H₄³⁺ as a chain of two pairs, lowest δ state: a lower bound from the local energy, built term by term

An electron moves around these fixed nuclei, with positions (x, y, z) in bohr:
  1: charge 1 at (0, 0, −5.6)
  2: charge 1 at (0, 0, −2.4)
  3: charge 1 at (0, 0, 2.4)
  4: charge 1 at (0, 0, 5.6)
E is the lowest level that is odd in x and y. In atomic units, without the constant repulsion between the nuclei, H = −∇²/2 + V, where V is the sum over the nuclei of −(charge)/(distance from the nucleus). The lowest such state is χ = xy times a positive function, as it has no nodes beyond those that its symmetry forces. Since ∇²χ = 0, ∇²(χf) = χΔf, where Δf = ∇²f + 2∇χ·∇f/χ.
A variational calculation with many Gaussians gives E ≈ −0.4674 (computed). The task is to prove a lower bound without a basis set.

Terms that are alike share a coefficient, and are written as sums:
  Σ is over all the nuclei
  Σ_A is over nuclei 1 and 4
  Σ_B is over nuclei 2 and 3
  Σ_K is over the pairs (1, 2) and (4, 3), 3.2 apart
  Σ_L is over the pair (2, 3), 4.8 apart
Inside a sum, a is the electron's distance from the first nucleus and b from the second. So |∇a| = 1 and Δa = 6/a, and c = ∇a·∇b is the cosine of the angle between the directions to the two nuclei. Also r² = x² + y² + z².

The local energy of φ = χ exp(−S) is
  W = Hφ/φ = V + ΔS/2 − |∇S|²/2.
For any state ψ of this symmetry, integration by parts gives ⟨ψ|H − W|ψ⟩ = ∫|∇ψ − ψ∇φ/φ|²/2 ≥ 0, so E ≥ inf W (Barta's inequality). Here S must be finite inside the region. It may have cusps, but no kink across a surface, which would add a delta function to W. W is concave in the coefficients of S, so optimizing them is a convex problem with one constraint for each configuration, and only a few constraints are active. Adding a multiple of f to S changes W at the rate Δf/2 − ∇S·∇f. It can raise the best bound by at most its coefficient times the sum of these rates, weighted by the active constraints' Lagrange multipliers. Limits are for ε → 0⁺. Where W diverges, the constraint is that its leading coefficient is not negative, and the rates are those of that coefficient. The rates use the printed coefficients. Multipliers and optimized values are only computed. The multipliers add up to 1, apart from those where W diverges, and negligible ones are left out. “Proved” means that W ≥ the bound was verified for all configurations by interval arithmetic on boxes, with 1/r as a coordinate far away, and with each pole bounded through its coefficient. Proved bounds are rounded down, and the gaps and their percentages come from the bounds and E as printed.

Start with S = α Σ_A(a) + β Σ_B(a), a product of orbitals on all the nuclei. W's poles at the nuclei must not be negative, so α ≥ 1/3 and β ≥ 1/3. But far away all the ∇a are parallel, so |∇S|² tends to at least 16/9, and the best bound is only −8/9. S needs each cusp only near its own nucleus.

Each new term comes from a scan of simple ones, with additive constants sized from the variational calculation. Every candidate in turn is added, with all the coefficients roughly optimized, and one is picked by how close its bound comes to the computed E, with a penalty for a long formula. The other candidates shown are sampled afterwards, favouring those that gain, but leaving out any that beat it or nearly tie. Pairs of the candidates shown are tried too, though some may be skipped. A pair is kept only if it looks clearly better than those tried that include the term picked and have no tiny coefficient. The search also tries dropping a term that it added earlier. These tries are reported only when they are adopted.

Round 1. About 120 candidates are tried for a term γf, including these:
  f = ln(Σ(1/(20 + a)⁴)), for which, with m for the sum, ∇m = Σ((−4/(20 + a)⁵)∇a), Δm = Σ(20/(20 + a)⁶ − 24/(a(20 + a)⁵)) and Δf = Δm/m − |∇m|²/m².
  f = z²/(5 + r²)², Δf = 2/(5 + r²)² − 44z²/(5 + r²)³ + 24r²z²/(5 + r²)⁴.
  f = Σ_K(ln(a² + b²)), Δf = Σ_K(28/(a² + b²) − 4a²/(a² + b²)² − 4b²/(a² + b²)² − 8abc/(a² + b²)²).
  f = ln(Σ(a)), for which, with m for the sum, ∇m = Σ((1)∇a), Δm = Σ(6/a) and Δf = Δm/m − |∇m|²/m².
  f = ln(0.7 Σ_A(exp(−0.25a)) + Σ_B(exp(−0.25a))).
  f = Σ_L((a − b)⁴), Δf = Σ_L(24(a − b)³/a − 24(a − b)³/b + 24(1 − c)(a − b)²).
  f = Σ_K(ln(a + b)), Δf = Σ_K(6/(a(a + b)) + 6/(b(a + b)) − 2(1 + c)/(a + b)²).
With all the coefficients optimized again:
  f | best γ | bound
  ln(Σ(1/(20 + a)⁴)) | −3.5 | −0.4769
  z²/(5 + r²)² | no gain (meaning under about 1% of what is left to gain)
  Σ_K(ln(a² + b²)) | no gain
  ln(Σ(a)) | 13 | −0.5615
  ln(0.7 Σ_A(exp(−0.25a)) + Σ_B(exp(−0.25a))) | −2.0 | −0.4701
  Σ_L((a − b)⁴) | −0.0011 | −0.5715
  Σ_K(ln(a + b)) | 1.9 | −0.5075
Keep ln(0.7 Σ_A(exp(−0.25a)) + Σ_B(exp(−0.25a))), so that S = α Σ_A(a) + β Σ_B(a) + γ ln(0.7 Σ_A(exp(−0.25a)) + Σ_B(exp(−0.25a))).
With γ = −1.98, β = 0.045 and α = 0.142, E ≥ −0.4703 is proved, which leaves a gap of 0.0029 to the computed E.
At the optimum, the active constraints are:
  (1) (4.1, 0, 1.6), 4.2 from nucleus 3: multiplier 0.89
  (2) (0, 0, 9.4), 3.8 from nucleus 4: multiplier 0.11
  (3) (ε, 0, 2.4), on nucleus 3: εW → 3β − 0.438γ − 1 (to three digits), multiplier 0.006

Round 2. About 100 candidates are tried for a term δf, including these:
  f = ln(Σ(1/(20 + a)⁴)).
  f = ln(Σ(1/(10 + a)²)), for which, with m for the sum, ∇m = Σ((−2/(10 + a)³)∇a), Δm = Σ(6/(10 + a)⁴ − 12/(a(10 + a)³)) and Δf = Δm/m − |∇m|²/m².
  f = Σ_A(ln(5 + a²)), Δf = Σ_A(14/(5 + a²) − 4a²/(5 + a²)²).
  f = Σ_B(a²/(10 + a)), Δf = Σ_B(14/(10 + a) − 10a/(10 + a)² + 2a²/(10 + a)³).
With all the coefficients optimized again:
  f | rates at (1), (2), (3) | weighted sum | best δ | bound
  ln(Σ(1/(20 + a)⁴)) | −0.0015, 0.047, −0.27 | 0.0022 | 0.66 | −0.46897
  ln(Σ(1/(10 + a)²)) | −0.00024, 0.040, −0.26 | 0.0026 | 0.85 | −0.46851
  Σ_A(ln(5 + a²)) | −0.0017, −0.15, 0 | −0.018 | −0.13 | −0.46840
  Σ_B(a²/(10 + a)) | 0.114, −0.743, 0 | 0.020 | 0.12 | −0.46801
Keep Σ_B(a²/(10 + a)), so that S = α Σ_A(a) + β Σ_B(a) + γ ln(0.7 Σ_A(exp(−0.25a)) + Σ_B(exp(−0.25a))) + δ Σ_B(a²/(10 + a)).
With δ = 0.124, γ = −2.46, β = −0.016 and α = 0.0551, E ≥ −0.46804 is proved, which leaves a gap of 0.00064.
At the optimum, the active constraints are:
  (1) (3.3, 0, 2.4), 3.3 from nucleus 3: multiplier 0.69
  (2) (7.1, 0, 0.1), 7.5 from nuclei 2 and 3: multiplier 0.26
  (3) (0, 0, 12.3), 6.7 from nucleus 4: multiplier 0.05

Round 3. About 80 candidates are tried for a term ηf, including these:
  f = Σ_B(1/(20 + a²)), Δf = Σ_B(8a²/(20 + a²)³ − 14/(20 + a²)²).
  f = Σ_L(ln(50 + (a − b)²)), Δf = Σ_L(12(a − b)/(a(50 + (a − b)²)) − 12(a − b)/(b(50 + (a − b)²)) + 4(1 − c)/(50 + (a − b)²) + 8(a − b)²(c − 1)/(50 + (a − b)²)²).
  f = Σ_K((a − b)²), Δf = Σ_K(28 − 12a/b − 12b/a − 4c).
  f = Σ_K(ab/(1 + a + b)), Δf = Σ_K(6a/(b(1 + a + b)) + 6b/(a(1 + a + b)) + 2c/(1 + a + b) − 2a(4 + c)/(1 + a + b)² − 2b(4 + c)/(1 + a + b)² + 4ab(1 + c)/(1 + a + b)³).
  f = z²/(20 + r²)², Δf = 2/(20 + r²)² − 44z²/(20 + r²)³ + 24r²z²/(20 + r²)⁴.
The rates are left out, because not all their weighted sums are reliable.
With all the coefficients optimized again:
  f | best η | bound
  Σ_B(1/(20 + a²)) | −0.49 | −0.46797
  Σ_L(ln(50 + (a − b)²)) | −0.025 | −0.46793
  Σ_K((a − b)²) | 0.0010 | −0.46786
  Σ_K(ab/(1 + a + b)) | −0.026 | −0.46779
  z²/(20 + r²)² | −0.46 | −0.46793
Keep Σ_K(ab/(1 + a + b)), so that S = α Σ_A(a) + β Σ_B(a) + γ ln(0.7 Σ_A(exp(−0.25a)) + Σ_B(exp(−0.25a))) + δ Σ_B(a²/(10 + a)) + η Σ_K(ab/(1 + a + b)).
With η = −0.026, δ = 0.13, γ = −2.48, β = −0.0081 and α = 0.0524, E ≥ −0.46781 is proved, which leaves a gap of 0.00041.

In all, S = 0.0524 Σ_A(a) − 0.0081 Σ_B(a) − 2.48 ln(0.7 Σ_A(exp(−0.25a)) + Σ_B(exp(−0.25a))) + 0.13 Σ_B(a²/(10 + a)) − 0.026 Σ_K(ab/(1 + a + b))
gives E ≥ −0.46781. The gap is 0.088% of the binding energy, −E.